# Turning a rounded numerical certificate into a proof: one F–F σ bond and one lone pair of F₂ at 1.23 Å

F₂, with its nuclei 1.23 Å apart along z. We keep 4 electrons in 3 atom-centred combinations of RHF/cc-pVTZ orbitals, and freeze the other 14. They are 1 = sp(F1→F2), 2 = sp(F2→F1), 3 = p(F2).

H = Σ h_pq E_pq + ½ Σ (pq|rs) (E_pq E_rs − δ_qr E_ps), where E_pq = a†_p↑ a_q↑ + a†_p↓ a_q↓. It is defined by these rounded integrals, in units of 5 millihartree, with h_pq = h_qp and (pq|rs) = (qp|rs) = (rs|pq). Any others are zero.
h11 = −508, h22 = −665, h33 = −599, h12 = −112
(11|11) = 220, (11|22) = 117, (11|33) = 93, (22|22) = 220, (22|33) = 178, (33|33) = 187
(12|12) = 4, (13|13) = 1, (23|23) = 13
(11|12) = 5, (22|12) = 5, (33|12) = 1

Proved bounds are rounded outwards, and the gaps between them come from the printed numbers. Means, estimates and other approximate numbers below are rounded one at a time, so a list of them can miss its exact total in the last digit, and one that shows as zero may just be small.

Let E be the lowest energy of 4 electrons with total spin 0. A numerical solver can find a sum of squares that nearly equals H − L, but its output is inexact, so it proves nothing as it stands. The aim is to repair it while giving up as little of L as possible. We keep very few digits here, so that the cost of each step shows.

## A trial state

H is small enough to diagonalize numerically, so we use the ground state and its energy to choose a short trial state, allowing up to nine configurations and 30 determinants in all. For an upper bound, mix these configurations, where |↑↓2⟩ means a†_1↑ a†_2↓ a†_3↑ a†_3↓ acting on the vacuum, and so on:
φ1 = |↑↓2⟩ − |↓↑2⟩
φ2 = |202⟩
φ3 = |022⟩
φ4 = |220⟩
The determinant |↑↓2⟩ has the energy −508 − 665 − 2·599 + 187 + 117 + 2·93 + 2·178 − 1 − 13 = −1539. By the Slater–Condon rules, the lower triangle of ⟨φi|H + 1539|φj⟩ is
φ1: 8
φ2: −210, 102
φ3: −210, 4, 104
φ4: 0, 13, 1, 93
Take ψ = 50 φ1 + 39 φ2 + 39 φ3 − 2 φ4. Then ⟨ψ|H + 1539|ψ⟩ = −1294318 and ⟨ψ|ψ⟩ = 8046, so E ≤ −1539 − 1294318/8046 ≤ −1699.86.

## The solver's answer

Let e_pqrs = E_pq E_rs − δ_qr E_ps, n_p = E_pp and T_pq = E_pq + E_qp, with numbers in place of subscripts, as in e1123, let N count the electrons, and let S² be the square of their total spin. P_pp = a_p↓ a_p↑ and P_pq = a_q↓ a_p↑ + a_p↓ a_q↑ remove singlet pairs. R_pq = (√2 a_q↑ a_p↑, a_q↓ a_p↑ + a_q↑ a_p↓, √2 a_q↓ a_p↓) removes a triplet pair. S_pq = ½ a_p† σ a_q, with σ the Pauli matrices, is a spin vector. Products of vectors are summed over their components. We give the solver a small penalty, refined over three runs, that favours using fewer operators. The solver says that H − L ≈ Σ G_XY X†Y + Z, with L = −1699.87, where
Z = (N − 4)(−347 + 70 n1 + 109.2 n2 + 68.9 n3 + T12) − 3.4 S²
vanishes on the states in question. G should be positive semidefinite, which would make the first part a sum of squares. It has these blocks, shown by their lower triangles.

Block 1:
P11†: 7
P22†: 5, 3.6
P33†: 17.9, 12.8, 45.9
P12†: 4.3, 3.1, 11, 2.6

Block 2:
R12†: 41.7

Block 3:
n1: 34.5
E12: −29.3, 24.8
E21: 29, −24.6, 24.3
n2: −39.7, 33.6, −33.3, 45.6
n3: 2.6, −2.2, 2.2, −3, 0.2

Block 4:
E13: 0.2
E23: 0.2, 0.3
E31: −2.1, −2.7, 24.6
E32: 0, 0, −0.2, 0

Block 5:
S11: 0.7
S12: −4.6, 31.6
S21: 4.6, −32.1, 32.6
S22: −6.6, 45.5, −46.2, 65.4
S33: 1, −6.7, 6.8, −9.7, 1.4

Block 6:
S13: 0.7
S23: 0.9, 1.2
S31: 8.5, 11.2, 103.8
S32: −0.1, −0.1, −0.9, 0

## What is wrong with it

First, the identity isn't exact. To find the error ε = H − L − Z − Σ G X†Y, put everything in normal order, using
P_pr†P_qs = e_pqrs + e_psrq, halved for each P with two equal indices
R_pr†R_qs = e_pqrs − e_psrq
E_qp†E_rs = e_pqrs + δ_qr E_ps
S_qp†S_rs = ¾ δ_qr E_ps − ¼ e_pqrs − ½ e_psrq
The adjoints of P and R give the same two-electron terms, along with one-electron terms and constants from their commutators. An operator and its adjoint have the same mean in a real state, so we count them together. For example, here are a few coefficients in H, less those in Z and in each block that has them:
e1111: 110 − 72.55 − 3.5 − 34.5 + 0.525 = −0.025
e1221: 4 − 3.4 − 2.6 + 41.7 − 49.1 + 9.45 = 0.05
e1222: 10 − 2 − 6.2 − 0.6 − 1.05 = 0.15
e2222: 110 − 111.75 − 1.8 − 45.6 + 49.05 = −0.1
e3333: 93.5 − 71.45 − 22.95 − 0.2 + 1.05 = −0.05
Altogether,
ε = −0.03 + 0.025 E11 − 0.05 E12 + 0.3 E22 − 0.025 E33 − 0.025 e1111 − 0.05 e1133 + 0.05 e1212 + 0.05 e1221 + 0.15 e1222 + 0.05 e1233 + 0.05 e1313 + 0.05 e1323 − 0.075 e1331 + 0.1 e1332 − 0.1 e2222 − 0.05 e2233 + 0.05 e2323 − 0.1 e2332 − 0.05 e3333

Second, an optimal G has eigenvalues at zero, and rounding pushes some of them below it. The blocks' lowest eigenvalues, rounded down and checked exactly, are −0.05, 41.7, −0.071, −0.04, −0.083 and −0.036.

## The crudest repair

The mean of each E is at most 2 in size, and that of each e at most 4. Adding up the sizes of the coefficients gives ε ≥ −0.03 − 2·0.4 − 4·1 = −4.83. A block whose lowest eigenvalue is −η is at least −η Σ X†X, and each X†X is at most its largest eigenvalue:
block 1: Σ X†X ≤ 1 + 1 + 1 + 2 = 5
block 3: Σ X†X ≤ 4 + 2 + 2 + 4 + 4 = 16
block 4: Σ X†X ≤ 2 + 2 + 2 + 2 = 8
block 5: Σ X†X ≤ 0.75 + 1.5 + 1.5 + 0.75 + 0.75 = 5.25
block 6: Σ X†X ≤ 1.5 + 1.5 + 1.5 + 1.5 = 6
So E ≥ −1699.87 − 4.83 − 5·0.05 − 16·0.071 − 8·0.04 − 5.25·0.083 − 6·0.036 = −1707.05775.

## Using the number of pairs

That allows every term of ε to be as bad as the limits of 2 and 4 permit, all at once, although its mean in ψ is only about 0.15. A better way is to treat ε like a Hamiltonian. For a fixed number of particles it is a constant plus a sum over pairs, with its one-particle part shared among each particle's partners. So it is at least that constant, plus the number of singlet pairs times the lowest singlet eigenvalue of that two-particle matrix, and the same for triplets. Here the electrons form 3 singlet and 3 triplet pairs, and the 2 holes 1 and 0. With the eigenvalues rounded down,
by electrons, ε ≥ −0.03 − 3·0.167 + 3·0.016 = −0.483
by holes, ε ≥ 0.07 − 0.314 = −0.244

The same method applies to the sum of the terms −η Σ X†X, whose mean in ψ is about −1.05. By electrons, it is at least −0.25 − 3·0.274 − 3·0.053 = −1.231. By holes, it is at least −0.852 − 0.217 = −1.069. So E ≥ −1699.87 − 0.244 − 1.069 = −1701.183.

## Letting the pair blocks absorb the errors

An error only matters in the directions where G is nearly zero. Elsewhere G can absorb it for nothing. The blocks of P and R are themselves a two-particle matrix for electrons, and those of their adjoints are one for holes. So add ε, and the terms −η Σ X†X of all the other blocks, to one of these before taking its lowest eigenvalues.
With blocks 1 and 2, by holes, the sum is at least −0.782 − 0.417 = −1.199.
So E ≥ −1699.87 − 1.199 = −1701.069.

## Raising only the cheap diagonal entries

Adding η to every diagonal entry of a block costs η times the mean of Σ X†X. It may be cheaper to raise only the entries that its negative directions need, and among those to prefer an X†X with a small mean in ψ.
In block 3 the means are about 1.38, 1.62, 1.62, 1.38 and 4.00. Adding 0.1 for n1, 0.08 for E12, 0.09 for E21 and 0.01 for n3 makes it positive.
In block 4 the means are about 1.00, 1.00, 0.00 and 0.00. Adding 0.02 for E13, 0.04 for E23 and 0.11 for E32 makes it positive.
In block 5 the means are about 0.47, 0.28, 0.28, 0.47 and 0.00. Adding 0.02 for S11, 0.05 for S12, 0.08 for S21, 0.08 for S22 and 0.14 for S33 makes it positive.
In block 6 the means are about 0.75, 0.75, 0.00 and 0.00. Adding 0.03 for S13, 0.03 for S23 and 0.08 for S32 makes it positive.
With these in place of the terms in η, the sum by holes is at least −0.37 − 0.707 = −1.077. So E ≥ −1699.87 − 1.077 = −1700.947.

## Writing out the squares instead

Another way to make a block positive is to write it as explicit squares. Complete the square on its largest diagonal entry, round the coefficients, and repeat until only rounding errors are left. Squares are positive however they are rounded, and what is left of the block joins ε.
block 3: 45.6|n2 − 0.87 n1 + 0.74 E12 − 0.73 E21 − 0.07 n3|²
block 4: 24.6|E31 − 0.09 E13 − 0.11 E23 − 0.01 E32|²
block 5: 65.4|S22 − 0.1 S11 + 0.7 S12 − 0.71 S21 − 0.15 S33|²
block 6: 104|S31 + 0.08 S13 + 0.11 S23 − 0.01 S32|²
With no terms in η, the sum by holes is then at least −0.18664 − 2.18 = −2.36664. So E ≥ −1699.87 − 2.36664 = −1702.23664.

## What each repair costs

| repair | loss from L, in millihartree |
| --- | --- |
| adding up the sizes | 35.9 |
| counting pairs | 6.56 |
| absorbing the errors | 6.00 |
| raising only the cheap entries | 5.38 |
| writing out the squares | 11.8 |

## Result

So, rounding outwards, −1700.95 ≤ E ≤ −1699.86 is proved for this Hamiltonian. The window is 1.09 wide (about 5.5 millihartree). Diagonalizing in floating point gives E ≈ −1699.87, which isn't part of the proof.

# The same method for one F–F σ bond and one lone pair of F₂ at 1.40 Å

F₂, with its nuclei 1.40 Å apart along z. We keep 4 electrons in 3 atom-centred combinations of RHF/cc-pVTZ orbitals, and freeze the other 14. They are 1 = p(F1→F2), 2 = p(F2→F1), 3 = px(F2).

H = Σ h_pq E_pq + ½ Σ (pq|rs) (E_pq E_rs − δ_qr E_ps), where E_pq = a†_p↑ a_q↑ + a†_p↓ a_q↓. It is defined by these rounded integrals, in units of 5 millihartree, with h_pq = h_qp and (pq|rs) = (qp|rs) = (rs|pq). Any others are zero.
h11 = −447, h22 = −620, h33 = −580, h12 = −67
(11|11) = 204, (11|22) = 98, (11|33) = 81, (22|22) = 204, (22|33) = 173, (33|33) = 186
(12|12) = 3, (23|23) = 11
(11|12) = 2, (22|12) = 2, (33|12) = −1

Let E be the lowest energy of 4 electrons with total spin 0.

## A trial state

H is small enough to diagonalize numerically, so we use the ground state and its energy to choose a short trial state, allowing up to nine configurations and 30 determinants in all. For an upper bound, mix these configurations, where |↑↓2⟩ means a†_1↑ a†_2↓ a†_3↑ a†_3↓ acting on the vacuum, and so on:
φ1 = |↑↓2⟩ − |↓↑2⟩
φ2 = |202⟩
φ3 = |022⟩
φ4 = |220⟩
The determinant |↑↓2⟩ has the energy −447 − 620 − 2·580 + 186 + 98 + 2·81 + 2·173 − 11 = −1446. By the Slater–Condon rules, the lower triangle of ⟨φi|H + 1446|φj⟩ is
φ1: 6
φ2: −134, 106
φ3: −134, 3, 106
φ4: 0, 11, 0, 106
Take ψ = 50 φ1 + 34 φ2 + 34 φ3 − 2 φ4. Then ⟨ψ|H + 1446|ψ⟩ = −645264 and ⟨ψ|ψ⟩ = 7316, so E ≤ −1446 − 645264/7316 ≤ −1534.19.

## The solver's answer

The solver says that H − L ≈ Σ G_XY X†Y + Z, with L = −1534.2, where
Z = (N − 4)(−332.1 + 55.7 n1 + 92.5 n2 + 71.2 n3 + 0.2 T12) − 11 S²
vanishes on the states in question. G should be positive semidefinite, which would make the first part a sum of squares. It has these blocks, shown by their lower triangles.

Block 1:
P11†: 2.4
P22†: 3.4, 4.8
P33†: 8, 11.3, 26.9
P12†: 1.8, 2.5, 6, 1.4

Block 2:
R12†: 28.2

Block 3:
n1: 36.9
E12: −23.6, 15.1
E21: 23.6, −15.1, 15.1
n2: −32.4, 20.7, −20.7, 28.5
n3: −2.3, 1.5, −1.5, 2, 0.1

Block 4:
E13: 0
E23: 0, 0.1
E31: −0.6, −0.9, 12.4
E32: 0, 0, 0.6, 0

Block 5:
S11: 0
S12: 1, 20.5
S21: −1, −19.8, 19.1
S22: 1.4, 28.5, −27.5, 39.5
S33: 0, 0, 0, −0.1, 0

Block 6:
S13: 0.2
S23: 0.3, 0.5
S31: 4.5, 6.7, 93.5
S32: 0.1, 0.1, 2.1, 0

## What is wrong with it

First, the identity isn't exact.
For example, here are a few coefficients in H, less those in Z and in each block that has them:
e1212: 3 − 3.4 + 30.2 − 29.7 = 0.1
e1221: 3 − 11 − 1.4 + 28.2 − 30.2 + 11.3 = −0.1
e1222: 4 − 0.4 − 5 + 1.5 = 0.1
e2222: 102 − 100.75 − 2.4 − 28.5 + 29.625 = −0.025
e2332: 11 − 11 − 0.1 − 0.1 + 0.125 = −0.075
Altogether,
ε = −0.3 − 0.2 E12 + 0.05 E22 + 0.125 E33 − 0.05 e1111 + 0.05 e1133 + 0.1 e1212 − 0.1 e1221 + 0.1 e1222 − 0.05 e1313 + 0.025 e1331 − 0.025 e2222 − 0.15 e2323 − 0.075 e2332

Second, an optimal G has eigenvalues at zero, and rounding pushes some of them below it. The blocks' lowest eigenvalues, rounded down and checked exactly, are −0.014, 28.2, −0.063, −0.089, −0.1 and −0.077.

## The crudest repair

Adding up the sizes of the coefficients gives ε ≥ −0.3 − 2·0.375 − 4·0.725 = −3.95. A block whose lowest eigenvalue is −η is at least −η Σ X†X, and each X†X is at most its largest eigenvalue:
block 1: Σ X†X ≤ 1 + 1 + 1 + 2 = 5
block 3: Σ X†X ≤ 4 + 2 + 2 + 4 + 4 = 16
block 4: Σ X†X ≤ 2 + 2 + 2 + 2 = 8
block 5: Σ X†X ≤ 0.75 + 1.5 + 1.5 + 0.75 + 0.75 = 5.25
block 6: Σ X†X ≤ 1.5 + 1.5 + 1.5 + 1.5 = 6
So E ≥ −1534.2 − 3.95 − 5·0.014 − 16·0.063 − 8·0.089 − 5.25·0.1 − 6·0.077 = −1540.927.

## Using the number of pairs

That allows every term of ε to be as bad as the limits of 2 and 4 permit, all at once, although its mean in ψ is only about −0.05. A better way is to treat ε like a Hamiltonian. Here the electrons form 3 singlet and 3 triplet pairs, and the 2 holes 1 and 0. With the eigenvalues rounded down,
by electrons, ε ≥ −0.3 − 3·0.199 + 3·0.052 = −0.741
by holes, ε ≥ 0.4 − 0.664 = −0.264

The same method applies to the sum of the terms −η Σ X†X, whose mean in ψ is about −1.10. By electrons, it is at least −0.07 − 3·0.334 − 3·0.088 = −1.336. By holes, it is at least −0.756 − 0.413 = −1.169. So E ≥ −1534.2 − 0.264 − 1.169 = −1535.633.

## Letting the pair blocks absorb the errors

The blocks of P and R are themselves a two-particle matrix for electrons, and those of their adjoints are one for holes. So add ε, and the terms −η Σ X†X of all the other blocks, to one of these before taking its lowest eigenvalues.
With blocks 1 and 2, by holes, the sum is at least −0.356 − 0.948 = −1.304.
So E ≥ −1534.2 − 1.304 = −1535.504.

## Raising only the cheap diagonal entries

In block 3 the means are about 1.32, 1.68, 1.68, 1.32 and 4.00. Adding 0.05 for n1, 0.01 for E12, 0.01 for E21 and 0.09 for n3 makes it positive.
In block 4 the means are about 1.00, 1.00, 0.00 and 0.00. Adding 0.09 for E13, 0.03 for E23 and 0.23 for E32 makes it positive.
In block 5 the means are about 0.51, 0.24, 0.24, 0.51 and 0.00. Adding 0.07 for S11, 0.05 for S12, 0.07 for S21, 0.11 for S22 and 0.22 for S33 makes it positive.
In block 6 the means are about 0.75, 0.75, 0.00 and 0.00. Adding 0.04 for S13, 0.03 for S23 and 0.18 for S32 makes it positive.
With these in place of the terms in η, the sum by holes is at least −0.16 − 1.091 = −1.251. So E ≥ −1534.2 − 1.251 = −1535.451.

## Writing out the squares instead

block 3: 36.9|n1 − 0.64 E12 + 0.64 E21 − 0.88 n2 − 0.06 n3|²
block 4: 12.4|E31 − 0.05 E13 − 0.07 E23 + 0.05 E32|²
block 5: 39.5|S22 + 0.04 S11 + 0.72 S12 − 0.7 S21|²
block 6: 93.5|S31 + 0.05 S13 + 0.07 S23 + 0.02 S32|²
With no terms in η, the sum by holes is then at least 0.26864 − 1.142 = −0.87336. So E ≥ −1534.2 − 0.87336 = −1535.07336.

## What each repair costs

| repair | loss from L, in millihartree |
| --- | --- |
| adding up the sizes | 33.6 |
| counting pairs | 7.17 |
| absorbing the errors | 6.52 |
| raising only the cheap entries | 6.25 |
| writing out the squares | 4.37 |

## Result

So, rounding outwards, −1535.08 ≤ E ≤ −1534.19 is proved for this Hamiltonian. The window is 0.89 wide (about 4.5 millihartree). Diagonalizing in floating point gives E ≈ −1534.20, which isn't part of the proof.

# The same method for one F–F σ bond and one lone pair of F₂ at 2.95 Å

F₂, with its nuclei 2.95 Å apart along z. We keep 4 electrons in 3 atom-centred combinations of RHF/cc-pVTZ orbitals, and freeze the other 14. They are 1 = p(F1→F2), 2 = p(F2→F1), 3 = px(F2).

H = Σ h_pq E_pq + ½ Σ (pq|rs) (E_pq E_rs − δ_qr E_ps), where E_pq = a†_p↑ a_q↑ + a†_p↓ a_q↓. It is defined by these rounded integrals, in units of 5 millihartree, with h_pq = h_qp and (pq|rs) = (qp|rs) = (rs|pq). Any others are zero.
h11 = −272, h22 = −513, h33 = −523, h12 = 4
(11|11) = 175, (11|22) = 39, (11|33) = 37, (22|22) = 175, (22|33) = 162, (33|33) = 186
(23|23) = 9
(11|12) = −3, (22|12) = −3, (33|12) = −3

Let E be the lowest energy of 4 electrons with total spin 0.

## A trial state

H is small enough to diagonalize numerically, so we use the ground state and its energy to choose a short trial state, allowing up to nine configurations and 30 determinants in all. For an upper bound, mix these configurations, where |↑↓2⟩ means a†_1↑ a†_2↓ a†_3↑ a†_3↓ acting on the vacuum, and so on:
φ1 = |↑↓2⟩ − |↓↑2⟩
φ2 = |202⟩
φ3 = |022⟩
The determinant |↑↓2⟩ has the energy −272 − 513 − 2·523 + 186 + 39 + 2·37 + 2·162 − 9 = −1217. By the Slater–Condon rules, the lower triangle of ⟨φi|H + 1217|φj⟩ is
φ1: 0
φ2: −10, 136
φ3: −10, 0, 136
Take ψ = 50 φ1 + 4 φ2 + 4 φ3. Then ⟨ψ|H + 1217|ψ⟩ = −3648 and ⟨ψ|ψ⟩ = 5032, so E ≤ −1217 − 3648/5032 ≤ −1217.72.

## The solver's answer

The solver says that H − L ≈ Σ G_XY X†Y + Z, with L = −1217.74, where
Z = (N − 4)(−286 + 15.2 n1 + 69.3 n2 + 70.7 n3 − 3.1 T12) − 6.6 S²
vanishes on the states in question. G should be positive semidefinite, which would make the first part a sum of squares. It has these blocks, shown by their lower triangles.

Block 1:
P11†: 1.7
P22†: 0.2, 3.5
P33†: 0, 9, 23.2
P12†: 0.1, 0.1, 0.2, 0

Block 2:
P13†: 0
P23†: −0.1, 2.4

Block 3:
R12†: 6.8

Block 4:
n1: 66.5
E12: −3.5, 0.2
E21: 3.5, −0.2, 0.2
n2: −27.6, 1.4, −1.4, 11.5
n3: −19.5, 1, −1, 8.1, 5.7

Block 5:
S12: 0.7
S21: −0.1, 0

Block 6:
S23: 0
S31: 0.3, 26.3
S32: 0, −0.3, 0

## What is wrong with it

First, the identity isn't exact.
For example, here are a few coefficients in H, less those in Z and in each block that has them:
e1122: 39 − 87.8 − 6.8 + 55.2 + 0.35 = −0.05
e1221: −6.6 + 6.8 − 0.4 + 0.175 = −0.025
e1233: −6 + 6.2 + 0.2 − 0.3 = 0.1
e2233: 162 − 143.3 − 2.4 − 16.2 = 0.1
e3333: 93 − 75.65 − 11.6 − 5.7 = 0.05
Altogether,
ε = −0.26 + 0.225 E11 − 0.15 E12 − 0.075 E22 − 0.05 E33 − 0.05 e1122 − 0.05 e1133 + 0.05 e1212 − 0.025 e1221 + 0.1 e1233 + 0.05 e1323 − 0.025 e1331 + 0.05 e1332 + 0.1 e2233 + 0.05 e3333

Second, an optimal G has eigenvalues at zero, and rounding pushes some of them below it. The blocks' lowest eigenvalues, rounded down and checked exactly, are −0.021, −0.005, 6.8, −0.047, −0.015 and −0.007.

## The crudest repair

Adding up the sizes of the coefficients gives ε ≥ −0.26 − 2·0.5 − 4·0.55 = −3.46. A block whose lowest eigenvalue is −η is at least −η Σ X†X, and each X†X is at most its largest eigenvalue:
block 1: Σ X†X ≤ 1 + 1 + 1 + 2 = 5
block 2: Σ X†X ≤ 2 + 2 = 4
block 4: Σ X†X ≤ 4 + 2 + 2 + 4 + 4 = 16
block 5: Σ X†X ≤ 1.5 + 1.5 = 3
block 6: Σ X†X ≤ 1.5 + 1.5 + 1.5 = 4.5
So E ≥ −1217.74 − 3.46 − 5·0.021 − 4·0.005 − 16·0.047 − 3·0.015 − 4.5·0.007 = −1222.1535.

## Using the number of pairs

That allows every term of ε to be as bad as the limits of 2 and 4 permit, all at once, although its mean in ψ is only about −0.06. A better way is to treat ε like a Hamiltonian. Here the electrons form 3 singlet and 3 triplet pairs, and the 2 holes 1 and 0. With the eigenvalues rounded down,
by electrons, ε ≥ −0.26 − 3·0.08 + 3·0.025 = −0.425
by holes, ε ≥ 0.14 − 0.35 = −0.21

The same method applies to the sum of the terms −η Σ X†X, whose mean in ψ is about −0.52. By electrons, it is at least −0.125 − 3·0.158 − 3·0.027 = −0.68. By holes, it is at least −0.564 + 0.04 = −0.524. So E ≥ −1217.74 − 0.21 − 0.524 = −1218.474.

## Letting the pair blocks absorb the errors

The blocks of P and R are themselves a two-particle matrix for electrons, and those of their adjoints are one for holes. So add ε, and the terms −η Σ X†X of all the other blocks, to one of these before taking its lowest eigenvalues.
With blocks 1, 2 and 3, by holes, the sum is at least −0.424 − 0.128 = −0.552.
So E ≥ −1217.74 − 0.552 = −1218.292.

## Raising only the cheap diagonal entries

In block 4 the means are about 1.01, 1.99, 1.99, 1.01 and 4.00. Adding 0.24 for n1, 0.03 for E12, 0.03 for E21 and 0.02 for n3 makes it positive.
In block 5 the means are about 0.00 and 0.00. Adding 0.02 for S21 makes it positive.
In block 6 the means are about 0.75, 0.00 and 0.00. Adding 0.01 for S23 and 0.02 for S32 makes it positive.
With these in place of the terms in η, the sum by holes is at least −0.9 − 0.218 = −1.118. So E ≥ −1217.74 − 1.118 = −1218.858.

## Writing out the squares instead

block 4: 66.5|n1 − 0.05 E12 + 0.05 E21 − 0.42 n2 − 0.29 n3|²
block 5: 0.7|S12 − 0.14 S21|²
block 6: 26.3|S31 + 0.01 S23 − 0.01 S32|²
With no terms in η, the sum by holes is then at least 0.5694 − 1.51 = −0.9406. So E ≥ −1217.74 − 0.9406 = −1218.6806.

## What each repair costs

| repair | loss from L, in millihartree |
| --- | --- |
| adding up the sizes | 22.1 |
| counting pairs | 3.67 |
| absorbing the errors | 2.76 |
| raising only the cheap entries | 5.59 |
| writing out the squares | 4.70 |

## Result

So, rounding outwards, −1218.30 ≤ E ≤ −1217.72 is proved for this Hamiltonian. The window is 0.58 wide (about 2.9 millihartree). Diagonalizing in floating point gives E ≈ −1217.73, which isn't part of the proof.